Three spinless fermions in a triple well, in one dimension

Three spinless fermions (ħ = m = 1) move in the continuum on the whole line, in the potential v(x) = −6.5 exp(−(x + 3)²) − 6 exp(−x²) − 6 exp(−(x − 3)²). They have the Gaussian repulsion w(r) = 2 exp(−4r²). E is the lowest level, and E′ the second level.

Bounds, including those on v, orbital energies and Onsager's cost, are rounded outwards (lower ones down, upper ones up). Gaps come from the printed numbers.

Cutting the line at ±7 with Neumann conditions can only lower E, and v ≥ −0.001 outside. With one, two or three particles out there, their repulsion dropped and the rest bounded as below, the energy is at least −9.379 − 0.001 = −9.380, −4.895 − 2 × 0.001 = −4.897 or −3 × 0.001 = −0.003. So a lower bound for |x| < 7 holds on the whole line, up to −9.380.

Inside the cuts, orbitals 1 to 5 have energies of at least −4.894108, −4.484482, −4.454859, −2.230374, −1.991240. Dropping w gives E ≥ −4.894108 − 4.484482 − 4.454859 = −13.833449.

Onsager: w is positive definite, so the three particles with countercharges 0.6, 0.6 and 0.6 at −3, 0 and 3 have energy ≥ 0, self-terms included. In place of their repulsion, v gains 0.6w(|x + 3|) + 0.6w(|x|) + 0.6w(|x − 3|), at a cost of ½(3 + 0.6² + 0.6² + 0.6²)w(0) + 0.72w(3) + 0.36w(6) ≤ 4.081. The new levels inside the cuts give E ≥ −4.141 − 3.757 − 3.706 − 4.081 = −15.685, worse than dropping w.

A preliminary trial state gives E ≤ −13.83. Bazley's inequality w ≥ P[P(w + c)⁻¹P]⁻¹P − c holds for any projection P and shift c > 0. If P keeps the orbital products with energy under the cutoff −13.83 + 3c, all others stay at or above −13.83, and a finite matrix gives the bound. Projected singly, the pairs in the orbitals (1,2,3), even or odd under exchange, would trade means for harmonic means:
pair | number | ⟨w⟩ | 1/⟨1/(w + 0.7)⟩ − 0.7
(1,2) odd | 1 | 0.0016 − 0.0014 ≈ 0.0002 | 0.0001
(1,3) odd | 1 | 0.00086 − 0.00075 ≈ 0.00011 | 0.00007
(2,3) odd | 1 | 0.45748 − 0.45714 ≈ 0.00034 | 0.00022
First order is about −13.833449 + 0.0002 + 0.00011 + 0.00034 ≈ −13.8328. The cutoff −11.73 keeps one state and gives −13.834. The best trial state's main configurations in the first eight orbitals have these uncertified weights.
orbitals | energy | in that matrix's lowest state | in the best trial state
(1,2,3) | −4.894108 − 4.484482 − 4.454859 = −13.833449 | 1.0000 | 1.0000
all others | – | under 0.0005 | under 0.0005

Rayleigh–Ritz with walls at ±7 gives upper bounds, and gaps are relative to w's effect, 0.000608.
c | cutoff | Neumann states | lower | upper | gap | time
0.7 | −11.73 | 1 | −13.83304 | −13.83280 | 39% | 30 ms
1 | −10.83 | 9 | −13.83300 | −13.83281 | 31% | 30 ms
2 | −7.83 | 36 | −13.83293 | −13.83282 | 18% | 30 ms
3 | −4.83 | 122 | −13.832889 | −13.832829 | 9.9% | 40 ms
7 | 7.17 | 1133 | −13.8328510 | −13.8328410 | 1.6% | 0.52 s
So −13.8328510 ≤ E ≤ −13.8328410. The trial state has ⟨Σw⟩ ≈ 0.000570 and largest natural occupations 1.000, 1.000, 1.000, under 0.001, with 1.00, 1.00 and 1.00 particles nearest to x = −3, 0 and 3.

The same method encloses the other states.
state | bound without w (inside the cuts) | main orbitals and weight | lower | upper | minus E
second level | −11.608964 | (1,2,4), 56% | −11.4679 | −11.4664 | [2.3649410, 2.3664510]
third level | −11.579341 | (1,3,4), 56% | −11.4106 | −11.4083 | [2.4222410, 2.4245510]

Other repulsions give:
w | E | E′ − E
0.2 exp(−4r²) | [−13.83339, −13.83338] | [2.24347, 2.24372]
0.5 exp(−4r²) | [−13.83330, −13.83328] | [2.26938, 2.27070]
exp(−4r²) | [−13.83315, −13.83313] | [2.30583, 2.30975]
3 exp(−4r²) | [−13.83260, −13.83255] | [2.39455, 2.40860]